Delsarte–Yudin bounds for 55 axes on ℝP² with the Coulomb repulsion 1/r

N = 55 undirected axes in ℝ³ act as classical particles. Two at an angle θ have the distance r = sin θ. The energy E sums 1/r over all 1485 pairs, and E₀ is its minimum.

Bounds are rounded outwards (lower ones down, upper ones up). Gaps come from the printed bounds, and shares of the gap are rounded so that they add up.

With t = cos²θ, a pair has f(t) = 1/(1 − t)^(1/2). The zonal polynomials of ℝP² are P₁ = (3t − 1)/2, P₂ = (35t² − 30t + 3)/8, P₃ = (231t³ − 315t² + 105t − 5)/16, P₄ = (6435t⁴ − 12012t³ + 6930t² − 1260t + 35)/128, P₅ = (46189t⁵ − 109395t⁴ + 90090t³ − 30030t² + 3465t − 63)/256, … By the addition theorem, each structure factor S_k = 1 + (2/55) Σ_pairs P_k(t) is a sum of squares. For h = Σ c_k P_k,
E = 1512.5 c₀ − 27.5 h(1) + Σ_pairs (f − h) + 27.5 Σ_(k≥1) c_k S_k,
so E₀ ≥ 1512.5 c₀ − 27.5 h(1) if h ≤ f and c₁, c₂, … ≥ 0.

Where should h touch f? The uniform moments are ⟨t^j⟩ = 1/3, 1/5, 1/7, 1/9, 1/11, 1/13, 1/15, 1/17, 1/19, … If S₁ to S_m vanished, a particle's 54 partners would have Σ t^j = 55⟨t^j⟩ − 1 = 52/3, 10, 48/7, 46/9, 4, 42/13, 8/3, 38/17, 36/19, … up to j = m. Rule m, the Gauss or Radau quadrature for these sums, puts w partners at each root t of a polynomial. As f's derivatives are nonnegative, its Hermite interpolant there is an h ≤ f. Each has c_k ≥ 0, and proves E₀ ≥ 27.5 Σ w f. The last column is the rule's own 1 + Σ w P_(m+1)(t), which no real configuration can make negative. All entries are calculated from the unrounded t and w.
m | polynomial | t (w) | f(t) | lower bound | S_(m+1)
1 | 81t − 26 | 0.321 (54) | 1.214 | 1802 | −19
2 | t(26t − 15) | 0 (23.96), 15/26 (30.04) | 1.000, 1.537 | 1929 | −16
3 | 343t² − 282t + 27 | 0.111 (35.1), 0.712 (18.9) | 1.060, 1.862 | 1991.3 | −13
4 | t(567t² − 602t + 123) | 0 (15.26), 0.276 (25.71), 0.786 (13.03) | 1.000, 1.175, 2.160 | 2024.4 | −11
5 | 924t³ − 1197t² + 378t − 17 | 0.054 (25.01), 0.413 (19.34), 0.828 (9.65) | 1.028, 1.305, 2.415 | 2042.1 | −9.0
6 | t(7293t³ − 11088t² + 4725t − 490) | 0 (11.08), 0.153 (20.28), 0.514 (14.99), 0.854 (7.64) | 1.000, 1.087, 1.434, 2.613 | 2051.29 | −7.0
7 | 34749t⁴ − 60060t³ + 31878t² − 5292t + 133 | 0.030 (18.96), 0.250 (16.5), 0.581 (12.03), 0.867 (6.51) | 1.016, 1.155, 1.544, 2.743 | 2055.34 | −4.3
8 | t(4199t⁴ − 7956t³ + 4914t² − 1092t + 63) | 0 (8.26), 0.087 (15.78), 0.319 (13.64), 0.615 (10.29), 0.872 (6.03) | 1.000, 1.047, 1.212, 1.613, 2.799 | 2056.59 | 0
The rule for m = 9 is the same. Rule 8 has S₁₀ = 12, S₁₁ = −3.8, S₁₂ = −0.34, S₁₃ = 0.23, S₁₄ = 0.48.

For an explicit h of degree 4, round the nodes to 0, 0.3, 0.3, 0.8, 0.8 (doubled where h is tangent). Calculated unrounded and shown to 4 decimals, f's divided differences are
order 0: 1, 1.1952, 1.1952, 2.2361, 2.2361
order 1: 0.6508, 0.8537, 2.0817, 5.5902
order 2: 0.6766, 2.4559, 7.017
order 3: 2.2241, 9.1222
order 4: 8.6226
h = 1 + 0.6508t + 0.6766t(t − 0.3) + 2.2241t(t − 0.3)² + 8.6226t(t − 0.3)²(t − 0.8)
= 1 + 0.0271t + 4.257t² − 9.8474t³ + 8.6226t⁴
= 1.4117 + 1.2452 P₁ + 0.798 P₂ + 0.4328 P₃ + 0.1715 P₄.
Here f − h = t(t − 0.3)²(t − 0.8)² f⁽⁵⁾(ξ)/120 ≥ 0, h(1) = 4.0592 and E₀ ≥ 2023.

Rule 8 violates S₁₁ ≥ 0. Linear programs go further, with h ≤ f proved in interval arithmetic.
degree | k > 8 held at S_k ≈ 0 | nearest shells t (w) with w ≥ 0.01, uncertified | lower bound | next S_k ≤ −0.002 (k ≤ 26) | seconds
11 | 11 | 0.328 (13.12), 0.618 (10.12), 0.873 (6) | 2056.652 | S₁₂ = −4.3 | 0.1
12 | 11, 12 | 0.354 (10.87), 0.623 (9.76), 0.873 (5.95) | 2056.732 | S₁₃ = −4.3 | 0.2
13 | 11, 12, 13 | 0.426 (5.44), 0.632 (9.01), 0.874 (5.9) | 2056.819 | S₁₄ = −3.8 | 0.1
14 | 11, 12, 13, 14 | 0.508 (4.4), 0.645 (7.52), 0.874 (5.84) | 2056.892 | S₁₅ = −2.8 | 0.1
26 | 11, 12, 13, 14, 15, 16, 19, 22, 23, 24, 25 | 0.567 (5.89), 0.666 (4.93), 0.875 (5.78) | 2056.944 | – | 0.2

The best of 1000 numerical descents has, numerically, the point group D3d, 13 kinds of site and the Delaunay coordinations 5 (×6), 6 (×49), with t from 3×10⁻⁶ to 0.902. Its verified energy gives 2056.944 ≤ E₀ ≤ 2057.650. Random positions average 2332.6, so the correlation energy (the amount that the upper bound saves) is 275.0. Relative to the correlation energy, the gap is 93% at degree 1, 47% at 2, 24% at 3, 12% at 4, 5.7% at 5, 2.3% at 6, 0.84% at 7, 0.39% at 8, 0.36% at 11, 0.33% at 12, 0.30% at 13, 0.28% at 14 and 0.26% at 26.

Of the remaining gap of 0.706, Σ (f − h) supplies 49.3% (all shares are uncertified, and from unrounded values). Here the trial's pairs are assigned to the relaxed optimum's nearest shell in t, for the first 7 of 10:
r | partners, relaxed | partners, trial | share of gap
0.354 | 5.78 | 5.89 | 47.9%
0.578 | 4.93 | 5.67 | 1.2%
0.658 | 5.89 | 5.35 | 0.2%
0.786 | 1.75 | 2.62 | under 0.1%
0.815 | 7.66 | 6.65 | under 0.1%
0.878 | 5.05 | 5.13 | under 0.1%
0.936 | 3.90 | 4.04 | under 0.1%
The S_k supply 50.7%, with 15.8% from those that the next table leaves out. Forbidding P_k at degree 26 adds the last column to the relative gap. A 0 means zero within the solvers' tolerance.
k | c_k | relaxed S_k | trial S_k | share of gap | loss
1 | 1.44 | 0 | 0.00014 | 0.8% | 185%
2 | 1.08 | 0 | 6.5×10⁻⁵ | 0.3% | 80%
3 | 0.751 | 0 | 0.0027 | 7.8% | 39%
6 | 0.142 | 0 | 0.013 | 7.3% | 4.3%
7 | 0.0573 | 0 | 0.063 | 14.0% | 1.7%
8 | 0.0146 | 0 | 0.052 | 3.0% | 0.51%
9 | 0 | 1.9 | 2.3 | 0% | 0
10 | 0 | 6.4 | 5.4 | 0% | 0
11 | 0.00416 | 0 | 0.11 | 1.7% | 0.070%

No slack term can exceed the gap, so a ground state has every r ≥ 0.19 (by interval bounds on the last f − h; the trial's least is 0.312) and S₁ ≤ 0.706/(27.5c₁) ≤ 0.018.